A bulk donor with Rashba coupling, in a Zeeman field

In effective atomic units, H = ½p² + (σ_xp_y − σ_yp_x) − 0.05σ_z − 1/r, with Pauli matrices σ. Enclose E, the lowest level with J_z = L_z + σ_z/2 = −1/2 and odd parity in z, in the 3D continuum.

Bounds, including intermediate ones, are rounded outwards (lower ones down, upper ones up), and each ε up to which W ≥ 0 is proved is rounded down. Gaps and percentages come from the printed numbers.

Without the attraction, H₀ has the lowest band ½p² − √(p_y² + p_x² + 0.05²). At its minimum the spin makes an angle with the field whose cosine is 0.05, and the energy is E₀ = −1²/2 − 0.05²/2 = −0.50125.

Absorbing the coupling into a matrix gauge field costs at most (1 + 1)/2, so the diamagnetic inequality in z > 0 gives E ≥ −0.125 − 1 − 0.05 = −1.175. Giving 0.165p² to the attraction puts its lowest level in this sector, n = 2, at −0.125/0.33. Then the band of H₀ − 0.165p² starts at −1²/1.34 − 0.67·0.05²/2 ≥ −0.7472. Together, E ≥ −1.1260. From above, the trial function r e^(−λr) with nℓ, m, spin = 2p, 0, ↓ has ⟨H⟩ = 0.5λ² − 0.5λ + 0.05, and λ = 0.5 gives E ≤ −0.075.

To prove E ≥ ε, show that H − ε has no negative eigenvalue. For a share t of the kinetic energy, write H − ε = [t(p² + λ²)/2 − 1/r] + W. The bracket is diagonal in the Sturmians, which are Coulomb functions with the common exponent λ and ⟨1/r⟩ = 1. Its entries are tλn − 1, with n = radial nodes + ℓ + 1, so only the first few are negative. If W ≥ 0, then W ≥ WP(PWP)⁻¹PW for any projector P (Aronszajn), and with P on a few Sturmians that leaves a finite matrix. For one function φ, with w = ⟨s, Wφ⟩ on each Sturmian s, the determinant changes sign, so that one negative eigenvalue is lifted, if ⟨φ, Wφ⟩ + Σw²/(tλn − 1) < 0. Sturmians left out of a table have w = 0.

Take t = 0.29, λ = 1.3 and ε = −0.96. Then the band of H₀ − 0.145p² starts at −1²/1.42 − 0.71·0.05²/2 ≥ −0.70512. That is at least ε + tλ²/2 = −0.71495, so W ≥ 0. For the single Sturmian φ with nℓ, m, spin = 2p, 0, ↓,
  Wφ = [1.846/r + 0.115 + (σ_xp_y − σ_yp_x) − 0.05σ_z]φ.
The table has each operator's element between s and φ at λ = 1. By scaling, w is their sum with the weights 0.115/1.3 ≈ 0.088462, 1 and −0.05/1.3 ≈ −0.038462, plus 1.846 for s = φ.
s (nℓ, m, spin) | overlap | σ_xp_y − σ_yp_x | σ_z | w | tλn − 1 | w²/(tλn − 1)
2p, 0, ↓ | 2 | 0 | −2 | 2.100 | −0.246 | −17.93
3p, 0, ↓ | −1 | 0 | 1 | −0.1269 | 0.131 | 0.1229
3d, −1, ↑ | 0 | −√2 | 0 | −1.414 | 0.131 | 15.26
The last column and ⟨φ, Wφ⟩ = 2.100 add up to −0.45 < 0. That lifts the bracket's only negative entry, so E ≥ −0.96.

Now P takes all Sturmians with n ≤ N. The upper bound is Rayleigh–Ritz's in the same shells, with its own λ, and both are checked in interval arithmetic.
N | functions | λ | t | lower | upper | gap/binding | seconds, given λ
2 | 1 | 1.4 | 0.27 | −0.96 | −0.07 | 4.6 | 0.009
3 | 3 | 1.3 | 0.23 | −0.87 | −0.49 | 2.0 | 0.009
4 | 6 | 1.3 | 0.2 | −0.80 | −0.595 | 1.1 | 0.009
6 | 15 | 1.3 | 0.155 | −0.726 | −0.672 | 0.28 | 0.01
8 | 28 | 1.3 | 0.14 | −0.7014 | −0.6895 | 0.062 | 0.01
11 | 55 | 1.3 | 0.135 | −0.69471 | −0.69382 | 0.0046 | 0.02
15 | 105 | 1.3 | 0.135 | −0.694220 | −0.694199 | 1.1e-4 | 0.03
21 | 210 | 1.3 | 0.13 | −0.694209641 | −0.694209583 | 3.0e-7 | 0.04
The binding energy obeys 0.192959583 ≤ E₀ − E ≤ 0.192959641, and relative gaps use its lower end. The earlier lower bounds fall short of the best upper one by 249% (diamagnetic inequality), 224% (shared kinetic energy) and 138% (one-function projection).

Perturbation theory from −1/8 adds 0.05 at first order, and −1 (ℓ = 2) at second order. Its total, −1.075, is below the best lower bound by 197% of the binding energy.

Keeping only the lowest angular momenta, at N = 15 and the same λ, with t searched afresh:
max ℓ | its weight in ψ at N = 21 (uncertified) | lower | upper
1 | 0.2107 | −0.96 | −0.07
2 | 0.3199 | −0.86 | −0.51
3 | 0.1981 | −0.80 | −0.605
4 | 0.1444 | −0.748 | −0.657
5 | 0.0645 | −0.723 | −0.676

At N = 15 and λ = 1.3, a small t leaves more Sturmians with tλn < 1, and a large t makes W ≥ 0 fail sooner:
t | 1/(tλ) | W ≥ 0 is proved up to ε = | lower
0.01 | 76.9 | −0.5148 | none found
0.03 | 25.6 | −0.5421 | none found
0.07 | 11.0 | −0.5980 | −0.69432
0.135 | 5.70 | −0.6932 | −0.694220
0.27 | 2.85 | −0.9140 | −0.915

The best Ritz function's moments (uncertified), with the first trial's in brackets, are ⟨1/r⟩ ≈ 0.351 (0.250), ⟨r⟩ ≈ 3.56 (5.00), ⟨σ_xp_y − σ_yp_x⟩ ≈ −1.04 (0) and ⟨σ_z⟩ ≈ 0.0186 (−1.00).

Other levels, bounded the same way:
sector | level | lower | upper | level − E ≥ | ≤
J_z = 1/2, even in z | 1 | −1.23706 | −1.23701 | −0.54286 | −0.54280
J_z = −1/2, even in z | 1 | −1.21161 | −1.21156 | −0.51741 | −0.51735
J_z = 3/2, even in z | 1 | −0.85761 | −0.85760 | −0.16341 | −0.16339

Varying the Zeeman field:
Zeeman field | E₀ | binding at least | at most
0 | −0.5 | 0.19458 | 0.19461
0.025 | −0.5003 | 0.19374 | 0.19377
0.05 | −0.50125 | 0.19295 | 0.19296
0.1 | −0.505 | 0.19144 | 0.19145
0.2 | −0.52 | 0.18868 | 0.18870